Certified correlations of a spin-(2, ½, ½) Heisenberg strip with three sites, two triangles and two squares per cell

Each cell n ∈ ℤ has spins aₙ, bₙ and cₙ of lengths 2, ½ and ½ (ħ = 1), and

H = Σₙ [aₙ·bₙ + aₙ·cₙ + aₙ·bₙ₊₁ + bₙ·cₙ + bₙ·aₙ₊₁ + cₙ·aₙ₊₁].

Bound the mean of O = cₙ·aₙ₊₁, averaged over n, in every ground state, and then other correlations.

Bounds, including those on probabilities, are rounded outwards (lower ones down, upper ones up). Widths and probabilities come from the printed bounds.

The spectrum of O runs from −1.5 to 1. A matrix-product state of bond dimension χ = 48 has energy at most U = −5.6301 per cell. A ground state of H is a trial state for H + tΣₙO, so if that operator's energy is at least L(t), then t⟨O⟩ ≥ L(t) − U.

For t = −1, that operator is the sum of the translates of

K = 0.6 a₁·b₁ + 0.4 a₂·b₂ + a₁·c₁ + a₁·b₂ + b₁·c₁ + b₁·a₂.

The lowest sectors of K begin at −3.990 for total spin ½, −4.499 for 3/2 and −5.1042 for 5/2. So ⟨O⟩ ≤ (−5.105 + 5.6301)/(−1) ≤ −0.525.

Averaged over translations, any state's density matrix on the consecutive sites c₁, a₂, b₂, c₂, a₃, b₃, c₃, a₄ (written c₁…a₄) has equal marginals on its first and last five spins. Minimizing the energy over all such matrices, at round values of t picked with hindsight from the optimization below, gives:

t | L(t) | ⟨O⟩
−1 | −4.662 | ≤ −0.968
−0.5 | −5.124 | ≤ −1.012
−0.2 | −5.4632 | ≤ −0.834
0.5 | −6.349 | ≥ −1.438
1 | −7.025 | ≥ −1.395
2 | −8.432 | ≥ −1.401

With t optimized for each side, and shown rounded, the interval closes as follows. Each row rests on separate certificates, which are not printed. At infinite t, H drops out, which leaves a bound on O alone, such as an end of its spectrum. Any |t| of 100 or more is also shown as infinite. Widths are fractions of the operator's spectral range.

best cluster tried of each length, by L(0) | L(0) | best t (lower, upper) | ⟨O⟩ | width | time
a₁…b₂ | −6.081 | ∞, −1.047 | −1.5 to −0.527 | 39% | 0.2 s
a₁…c₂ | −6.081 | 16, −1.079 | −1.497 to −0.572 | 37% | 0.3 s
a₁…a₃ | −5.723 | 1.34, −0.63 | −1.396 to −1.018 | 15% | 0.8 s
c₁…a₄ | −5.706 | 1.22, −0.61 | −1.393 to −1.019 | 15% | 3 s

Without any U, c₁…a₄ allows −1.5 to 1; with U = −4.74999 (χ = 1), −1.5 to −0.198; with U = −5.271 (χ = 2), −1.497 to −0.613; with U = −5.58 (χ = 4), −1.426 to −0.945.

The same method bounds other means. The last two columns, from the density matrix that gives L(0) and from the trial state, are uncertified.

operator | spectral range | proved on c₁…a₄ | width | at L(0) | trial state
aₙ·bₙ | 2.5 | −1.309 to −0.948 | 14% | −1.149 | −1.155
aₙ·cₙ | 2.5 | −1.393 to −1.019 | 15% | −1.237 | −1.224
aₙ·bₙ₊₁ | 2.5 | −1.334 to −0.971 | 15% | −1.174 | −1.144
bₙ·cₙ | 1 | 0.200 to 0.25 | 5.0% | 0.239 | 0.236
bₙ·aₙ₊₁ | 2.5 | −1.316 to −0.933 | 15% | −1.147 | −1.112
cₙ·aₙ₊₁ | 2.5 | −1.393 to −1.019 | 15% | −1.237 | −1.231
cₙ·bₙ₊₁ | 1 | 0.208 to 0.25 | 4.2% | 0.241 | 0.241
aₙ·aₙ₊₁ | 10 | 3.591 to 3.995 | 4.0% | 3.887 | 3.779
bₙ·bₙ₊₁ | 1 | 0.179 to 0.25 | 7.1% | 0.250 | 0.230

These averages over n have consequences, such as the following. The spins aₙ and bₙ add up to 3/2 with mean probability 77.9 to 92.4%. The spins aₙ and cₙ are entangled for at least some n, as −1.019 < −1, the limit for separable states. The spins aₙ and bₙ₊₁ add up to 3/2 with mean probability 78.8 to 93.4%. The term bₙ·cₙ has a positive mean energy, at least 0.200.